Electron capture from hydrogen (n = 3) into O⁷⁺ (n = 17)

An electron in ℝ³ has H = −½Δ − 8/r_A − 1/r_B in atomic units, with A and B fixed R apart. In ξ = (r_A+r_B)/R and η = (r_B−r_A)/R, the level 18vσ of OH⁸⁺ has axial angular momentum m = 0, one node in ξ and 16 nodes in η, and 19wσ has one more in η (the names are those of the united atom). How close do their energies E come for 100 ≤ R ≤ 150?

Bounds are rounded outwards (lower ones down, upper ones up). Percentages and the tables' bounds on the gap come from the printed numbers.

A's n = 17 parabolic state with n₁ = 1, n₂ = 15 has E ≈ −0.1107 − 1/R − 357/(8R²) − 2005/R³, and B's n = 3 state with n₂ = 1 has E ≈ −1/18 − 8/R + 288/R³. To order 1/R these uncertified curves meet at 7/(287/5202) = 127, and with all their terms at 117. Their combinations have 15 + 1 = 16 or 17 nodes in η.

With E = −2p²/R², 2r_Ar_B(H−E) is the sum of X = −∂(ξ²−1)∂ + p²(ξ²−1) − 9Rξ on ξ > 1 and Y = −∂(1−η²)∂ + p²(1−η²) − 7Rη on |η| < 1. Both levels use X's second eigenvalue α, with Y's 17th or 18th β. Those never coincide, so 18vσ and 19wσ can't cross. As α + β grows with p and vanishes at a level, the level is above a trial energy exactly when α + β > 0 there. On Laguerre and Legendre series, X and Y are diagonal plus a sum of squares. Dropping the squares beyond a cut gives exact floors under α and β, and zeroing the coefficients beyond it gives ceilings.
At R = 115.424 and p = 28.856, 18vσ has α ≤ −922.993 and β ≤ 922.982, so α + β ≤ −0.011, and 19wσ has α ≥ −922.994 and β ≥ 923.005, so α + β ≥ 0.011. In Y, 832.7(1−η²) − 808.0η crests at η = −0.49 with the value 1028.7, 105.7 above 18vσ's β ≈ 923.0, so the electron has to tunnel from B to A.

At 115.424, cuts at N Laguerre and L Legendre terms give:
N | L | 18vσ | 19wσ | apart by at least | time
4 | 36 | [−0.194, −0.124] | [−0.193, −0.115] | overlap | 40 ms
4 | 39 | [−0.156, −0.124] | [−0.140, −0.120] | overlap | 40 ms
5 | 42 | [−0.1271, −0.1249] | [−0.1251, −0.1239] | overlap | 40 ms
5 | 46 | [−0.12513, −0.12499] | [−0.12507, −0.12496] | overlap | 50 ms
6 | 50 | [−0.1250043, −0.1250031] | [−0.1249975, −0.1249963] | 0.0000056 | 50 ms
7 | 54 | [−0.12500332, −0.12500329] | [−0.12499651, −0.12499649] | 0.00000678 | 50 ms

From 100 to 150 the two trade places. The last column has each one's probability (uncertified) of being on B's side of the crest in Y's potential.
R | 18vσ | 19wσ | gap ≤ | on B
100 | [−0.1359, −0.1358] | [−0.1294, −0.1293] | 0.0066 | >0.99, 0.01
115.38 | [−0.125028, −0.125027] | [−0.125009, −0.125008] | 2.0×10⁻⁵ | 0.96, 0.04
115.41 | [−0.1250100, −0.1250099] | [−0.1250013, −0.1250012] | 8.8×10⁻⁶ | 0.81, 0.19
115.424 | [−0.125003299, −0.125003298] | [−0.124996496, −0.124996495] | 6.81×10⁻⁶ | 0.49, 0.51
115.44 | [−0.1249981, −0.1249980] | [−0.1249887, −0.1249886] | 9.5×10⁻⁶ | 0.16, 0.84
115.46 | [−0.124994, −0.124993] | [−0.124978, −0.124977] | 1.7×10⁻⁵ | 0.05, 0.95
150 | [−0.121, −0.120] | [−0.109, −0.108] | 0.013 | <0.01, >0.99

A table says nothing between its rows, but the product RE falls as R grows, by the virial theorem. So on a stretch [x, y] the gap is at least (y × 19wσ's floor at y − x × 18vσ's ceiling at x)/y. For instance,
on [138, 150], (138×0.121 − 150×0.109)/150 ≥ 0.00232;
on [129.8, 138], (129.8×0.1225 − 138×0.1136)/138 ≥ 0.00162;
on [124.6, 129.8], (124.6×0.1233 − 129.8×0.1173)/129.8 ≥ 0.00106;
on [115.4249, 115.4282], (115.4249×0.1250029 − 115.4282×0.1249947)/115.4282 ≥ 4.62×10⁻⁶;
on [115.4217, 115.4249], (115.4217×0.1250042 − 115.4249×0.1249962)/115.4249 ≥ 4.53×10⁻⁶;
on [115.4182, 115.4217], (115.4182×0.1250058 − 115.4217×0.1249975)/115.4217 ≥ 4.50×10⁻⁶;
on [105, 109.1], (105×0.1319 − 109.1×0.1265)/109.1 ≥ 0.000443;
on [100, 105], (100×0.1358 − 105×0.1277)/105 ≥ 0.00163.
41 stretches prove a gap of at least 4.00×10⁻⁶, 64 stretches (3.6 s) prove 6.30×10⁻⁶, and 108 stretches (6.3 s) prove 6.70×10⁻⁶. So the least gap is in [6.70×10⁻⁶, 6.81×10⁻⁶], which fixes it to 1.6%; its top end is 0.012% of hydrogen's n = 3 binding energy.

The slopes of the two series differ by 7/R² − 89.3/R³ − 6879/R⁴ = 0.000431 at R = 115. With that, Landau–Zener theory (no bound) gives even odds of capture in one passage at the radial speed π(6.81×10⁻⁶)²/(2 ln 2 × 0.000431) = 2.4×10⁻⁷.